Three-spin clusters in a Heisenberg magnet on the complete bipartite graph of 2 + 3 sites

Site i has spin sᵢ and spin vector Sᵢ (ħ = 1). Enclose the lowest eigenvalue E₀ of
  (a) H = 4S₁·S₃ + 4S₁·S₄ + 4S₁·S₅ + S₂·S₃ + S₂·S₄ + S₂·S₅, with all spins 1/2
  (b) H = S₁·S₃ + S₁·S₄ + S₁·S₅ + S₂·S₃ + S₂·S₄ + S₂·S₅, with all spins 1/2
  (c) H = 2S₁·S₃ + S₁·S₄ + 2S₁·S₅ + 3S₂·S₃ + 3S₂·S₄ + 3S₂·S₅, with all spins 1/2
  (d) H = 2S₁·S₃ + 2S₁·S₄ + S₁·S₅ + S₂·S₃ + S₂·S₄ + S₂·S₅, with all spins 1/2

Bounds are rounded outwards (lower ones down, upper ones up). Percentages come from the rounded numbers as printed.

(a) Giving each term its own lowest eigenvalue, E₀ ≥ −45/4. On the doublets of three spins ½, the swaps 2Sᵢ·Sⱼ + ½ act as reflections in mirrors 60° apart. So a cluster with couplings u, v, w has the levels −(u + v + w)/4 ± R/2, with R² = u² + v² + w² − uv − uw − vw, and a quartet at (u + v + w)/4. Split H into these parts:
  S₁·S₃ + S₂·S₃ has R² = 1 + 1 − 1 = 1, minimum −1
  S₁·S₄ + S₂·S₄ has R² = 1, minimum −1
  S₁·S₅ + S₂·S₅ has R² = 1, minimum −1
  (3/2)S₁·S₃ + (3/2)S₁·S₄ has R² = 9/4 + 9/4 − 9/4 = 9/4, minimum −3/2
  (3/2)S₁·S₃ + (3/2)S₁·S₅ has R² = 9/4, minimum −3/2
  (3/2)S₁·S₄ + (3/2)S₁·S₅ has R² = 9/4, minimum −3/2
The shared terms add up: 1 + 3/2 + 3/2 = 4 for S₁·S₃, S₁·S₄, S₁·S₅. So E₀ ≥ −15/2 = −7.5.

For an upper bound, take the state with
  S₃ + S₄ + S₅ (spin 3/2) and S₁ + S₂ (spin 1) coupled to spin 1/2 up, with scalar product −5/2 and ⟨S₁ᶻ⟩ = ⟨S₂ᶻ⟩ = −1/6, ⟨S₃ᶻ⟩ = ⟨S₄ᶻ⟩ = ⟨S₅ᶻ⟩ = 5/18
In a group of sites at its largest spin p, Sᵢ acts as sᵢ/p times the group's spin, and an inner bond gives sᵢsⱼ. The moments follow from a rule: if spins p and q are coupled to total spin S with Sᶻ = S, the first has the mean z component [S(S+1) + p(p+1) − q(q+1)]/(2S + 2). This gives ⟨H⟩ = 4·(−5/12) + 4·(−5/12) + 4·(−5/12) − 5/12 − 5/12 − 5/12 = −25/4 = −6.25.

Hence −7.5 ≤ E₀ ≤ −6.25, a gap of 20% of the trial energy's depth below the spectrum's mean (at 0). Numerically (uncertified) E₀ ≈ −6.2500, so the lower bound has all of the slack.

(b) Term by term, E₀ ≥ −9/2. Split H into these parts:
  S₁·S₃ + S₂·S₃ has R² = 1, minimum −1
  S₁·S₄ + S₂·S₄ has R² = 1, minimum −1
  S₁·S₅ + S₂·S₅ has R² = 1, minimum −1
So E₀ ≥ −3.

For an upper bound, take the state with
  S₃ + S₄ + S₅ (spin 3/2) and S₁ + S₂ (spin 1) coupled to spin 1/2 up, with scalar product −5/2 and ⟨S₁ᶻ⟩ = ⟨S₂ᶻ⟩ = −1/6, ⟨S₃ᶻ⟩ = ⟨S₄ᶻ⟩ = ⟨S₅ᶻ⟩ = 5/18
This gives ⟨H⟩ = −5/12 − 5/12 − 5/12 − 5/12 − 5/12 − 5/12 = −5/2 = −2.5.

Hence −3 ≤ E₀ ≤ −2.5, a gap of 20% of the trial energy's depth below the spectrum's mean (at 0). Numerically E₀ ≈ −2.5000, so the lower bound has all of the slack.

(c) Term by term, E₀ ≥ −21/2. Split H into these parts:
  2S₁·S₃ + 2S₂·S₃ has R² = 4 + 4 − 4 = 4, minimum −2
  S₁·S₄ + S₂·S₄ has R² = 1, minimum −1
  2S₁·S₅ + 2S₂·S₅ has R² = 4, minimum −2
  S₂·S₃ + S₂·S₄ has R² = 1, minimum −1
  S₂·S₄ + S₂·S₅ has R² = 1, minimum −1
Here 2 + 1 = 3 for S₂·S₃, S₂·S₅; 1 + 1 + 1 = 3 for S₂·S₄. So E₀ ≥ −7.

For an upper bound, take 4a + 4b + 3c, where a = (1,3)(2,4), b = (1,5)(2,3), c = (1,4)(2,5) are products of singlets (↑↓ − ↓↑)/√2, with the free spin up. Between two of them, Sᵢ·Sⱼ is −3/4 or 3/4 times the overlap if their bonds link i to j in an odd or even number of steps, and otherwise 0. So
  ⟨a|H|a⟩ = (3/4)(−2 − 3) = −15/4
  ⟨a|b⟩ = 1/4, ⟨a|H|b⟩ = (3/16)(−2 − 1 − 2 − 3 − 3 − 3) = −21/8
  ⟨a|c⟩ = 1/4, ⟨a|H|c⟩ = (3/16)(−2 − 1 − 2 − 3 − 3 − 3) = −21/8
  ⟨b|H|b⟩ = (3/4)(−2 − 3) = −15/4
  ⟨b|c⟩ = 1/4, ⟨b|H|c⟩ = (3/16)(−2 − 1 − 2 − 3 − 3 − 3) = −21/8
  ⟨c|H|c⟩ = (3/4)(−1 − 3) = −3
and ⟨H⟩ = [16·(−15/4) + 32·(−21/8) + 24·(−21/8) + 16·(−15/4) + 24·(−21/8) + 9·(−3)]/[16 + 32·(1/4) + 24·(1/4) + 16 + 24·(1/4) + 9] = −357/61 ≤ −5.8524.

Hence −7 ≤ E₀ ≤ −5.8524, a gap of 20% of the trial energy's depth below the spectrum's mean (at 0). Numerically E₀ ≈ −5.8821, so the lower bound has 97% of the slack.

(d) Term by term, E₀ ≥ −6. Split H into these parts:
  S₁·S₃ + S₂·S₃ has R² = 1, minimum −1
  S₁·S₄ + S₂·S₄ has R² = 1, minimum −1
  S₁·S₅ + S₂·S₅ has R² = 1, minimum −1
  S₁·S₃ + S₁·S₄ has R² = 1, minimum −1
Here 1 + 1 = 2 for S₁·S₃, S₁·S₄. So E₀ ≥ −4.

For an upper bound, take 3a + 3b + 2c, where a = (1,3)(2,5), b = (1,4)(2,3), c = (1,5)(2,4). So
  ⟨a|H|a⟩ = (3/4)(−2 − 1) = −9/4
  ⟨a|b⟩ = 1/4, ⟨a|H|b⟩ = (3/16)(−2 − 2 − 1 − 1 − 1 − 1) = −3/2
  ⟨a|c⟩ = 1/4, ⟨a|H|c⟩ = (3/16)(−2 − 2 − 1 − 1 − 1 − 1) = −3/2
  ⟨b|H|b⟩ = (3/4)(−2 − 1) = −9/4
  ⟨b|c⟩ = 1/4, ⟨b|H|c⟩ = (3/16)(−2 − 2 − 1 − 1 − 1 − 1) = −3/2
  ⟨c|H|c⟩ = (3/4)(−1 − 1) = −3/2
and ⟨H⟩ = [9·(−9/4) + 18·(−3/2) + 12·(−3/2) + 9·(−9/4) + 12·(−3/2) + 4·(−3/2)]/[9 + 18·(1/4) + 12·(1/4) + 9 + 12·(1/4) + 4] = −219/65 ≤ −3.3692.

Hence −4 ≤ E₀ ≤ −3.3692, a gap of 19% of the trial energy's depth below the spectrum's mean (at 0). Numerically E₀ ≈ −3.3993, so the lower bound has 95% of the slack.